Finite-size gap criteria for a qutrit chain with a matrix-product ground state

On an infinite chain with the states |0⟩, |1⟩, |2⟩, Ω has amplitudes ⋯A(s₁)A(s₂)⋯, where
A(0) = [[1,2], [1,1]]
A(1) = [[1,0], [1,1]]
A(2) = [[1,−1], [−2,1]]
In H = Σhᵢ, each h projects 2 adjacent sites on the kernel of their density matrix in Ω. Bound the bulk gap Δ.

All bounds are rounded outwards (lower ones down, upper ones up). The percentage width comes from the printed bounds, as does the percentage after “at least”, which is rounded down.

The entries of A(s₁)A(s₂) give the 2-site states that occur in Ω:
(1,1): 3|00⟩ + 3|01⟩ − 3|02⟩ + |10⟩ + |11⟩ + |12⟩ + 3|22⟩
(1,2): 4|00⟩ + 2|01⟩ + |02⟩ + 2|10⟩ − |12⟩ + |20⟩ − |21⟩ − 2|22⟩
(2,1): 2|00⟩ + 2|01⟩ − |02⟩ + 2|10⟩ + 2|11⟩ − |12⟩ − |20⟩ − |21⟩ − 4|22⟩
(2,2): 3|00⟩ + |01⟩ + 3|10⟩ + |11⟩ − 3|20⟩ + |21⟩ + 3|22⟩
They span 4 of 9 dimensions. Products of length 2 span all 2×2 matrices and 3 sites have exactly 4 zero-energy states. So on any longer stretch those differ only by their end indices, and Ω is the infinite chain's only one. The range of h is the orthogonal complement, spanned by these orthogonal vectors (squared norms in brackets):
φ₁ = |00⟩ − |01⟩ − |10⟩ + |11⟩ (4)
φ₂ = |01⟩ + |02⟩ − |10⟩ + |12⟩ − |20⟩ − |21⟩ (6)
φ₃ = |00⟩ − |01⟩ − 2|02⟩ − |10⟩ − 3|11⟩ − 2|12⟩ − 2|20⟩ − 2|21⟩ (28)
φ₄ = 4|01⟩ + |02⟩ − 4|10⟩ − 5|12⟩ − |20⟩ + 5|21⟩ (84)
φ₅ = 10|00⟩ − 3|01⟩ − 6|02⟩ − 3|10⟩ − 16|11⟩ + 22|12⟩ − 6|20⟩ + 22|21⟩ − 14|22⟩ (1610)

H² is H plus anticommutators, and only those of overlapping terms can be negative. Projectors obey {h₁,h₂} ≥ −c(h₁ + h₂), where c² is the largest eigenvalue x < 1 of h₁h₂. Its distinct blocks with such an x above 0:
On the 27 states connected to |000⟩ h₁ and h₂ have ranks 15 and 15; x = 0.628
So c ≤ 0.793: H² ≥ (1 − 2c)H has coefficient −0.586 and fails.

Finite-size criteria. Let εₘ be the least nonzero level of m consecutive terms. Here ε₅ ≥ 0.0751, so for weights wⱼ the translates of (Σwⱼhⱼ)² sum to at least ε₅(Σwⱼ)²H/5, by Cauchy–Schwarz. That sum counts the products of terms n apart with weight qₙ = Σwⱼwⱼ₊ₙ. Compared with q₁H², it lacks only products of commuting terms, which are ≥ 0, and h² = h bounds its excess.
Knabe's flat weights: w = (1, 1, 1, 1, 1), q = (5, 4, 3, 2, 1), so 4H² + H ≥ (5²/5)·0.0751H, which is empty unless ε₅ > 1/5.
Gosset and Mozgunov's j(m + 1 − j): w = (5, 8, 9, 8, 5), q = (259, 224, 154, 80, 25), so 224H² + 35H ≥ (35²/5)·0.0751H, which is empty unless ε₅ > 1/7.

The transfer map E(X) = ΣA(s)XA(s)ᵀ is [[3,1,1,5], [0,3,4,1], [0,4,3,1], [6,0,0,3]] on X₁₁,X₁₂,X₂₁,X₂₂. From (x + 1)(x − 9)(x² − 4x − 15) = 0 its top eigenvalue is λ = 9, with left eigenvector L = [[2,1], [1,2]] and right R = [[2,1], [1,2]]. The next in modulus is 6.36, so the correlation length is 2.88.

Upper bound. Superpose, with phases zˣ = e^(ikx), the states in which site x has B in place of A, where B(0) = 4e₁₁ + 2e₁₂ + 2e₂₁, B(1) = e₁₂ + e₂₁ + 2e₂₂, B(2) = −e₂₂ in matrix units eᵢⱼ. A term of H feels only the copies with B under it, and each φ contributes:
φ | N = ⟨φ|BA + zAB⟩ | tr(N†LNR)/‖φ‖²
φ₁ | 2ze₁₁ + (8−4z)e₁₂ + 2e₂₂ | 96 − 54 cos k
φ₂ | (3−3z)e₁₁ + (−3+3z)e₂₂ | 18 − 18 cos k
φ₃ | (6−6z)e₁₂ + (−6+6z)e₂₁ | 108/7 − (108/7) cos k
φ₄ | (30−15z)e₁₁ + (−3+3z)e₁₂ + (9−9z)e₂₁ + (−27+12z)e₂₂ | 564/7 − (129/2) cos k
φ₅ | (−21+28z)e₁₁ + (109−53z)e₁₂ + (−165+81z)e₂₁ + (28−21z)e₂₂ | 78006/805 − (12573/161) cos k
The sum 306.9 − (10581/46) cos k, over λ²tr(LR) = 810, is the energy per site: 0.09491 at k = 0. Less their component 59/45 along Ω, copies 0,1,2,3 sites apart overlap by 0.659, 763/4050, 697/6075, 0.0932, and the Fourier sum of all overlaps is the squared norm per site, 1.879. So Δ ≤ 0.0506. The single mode Σₓe^(ikx)(Oₓ − ⟨O⟩)Ω with O = |2⟩⟨2| and k = 0 gives 0.135. Optimizing B on 1, 2, 3, 4, 5 sites (8, 24, 72, 216, 648 parameters, 2 s) gives Δ ≤ 0.0423, 0.0407, 0.0399, 0.0392, 0.0388 at k = 0.

The lower bounds from each length follow, but no length makes a finite-size criterion positive. A semidefinite program also finds a γ for which H² − γH splits into positive m-term pieces and positive distant products, so Δ ≥ γ.
m | largest matrix | εₘ ≥ | unknowns in the program | γ | seconds
2 | 27 | 0.2072 | 15 | fails (≈ −0.30) | 0.02
3 | 81 | 0.1555 | 276 | fails (≈ −0.0011) | 0.1
4 | 243 | 0.1043 | 3003 | 0.00824 | 9.7
5 | 729 | 0.0751 | – | not run | 0.5

So 0.00824 ≤ Δ ≤ 0.0388, a width of 79% of the upper bound. The level ε₅ exceeds Δ by at least 93%.

Multiplying A(2) by t and rebuilding h gives these brackets, from γ on 3 terms and B on 4 sites:
t | correlation length | Δ
1/3 | 0.480 | 0.0709 to 0.0881
1/2 | 0.687 | 0.0524 to 0.157
1 | 2.88 | 0 to 0.0392
2 | 1.05 | 0 to 0.0766
3 | 0.630 | 0 to 0.0420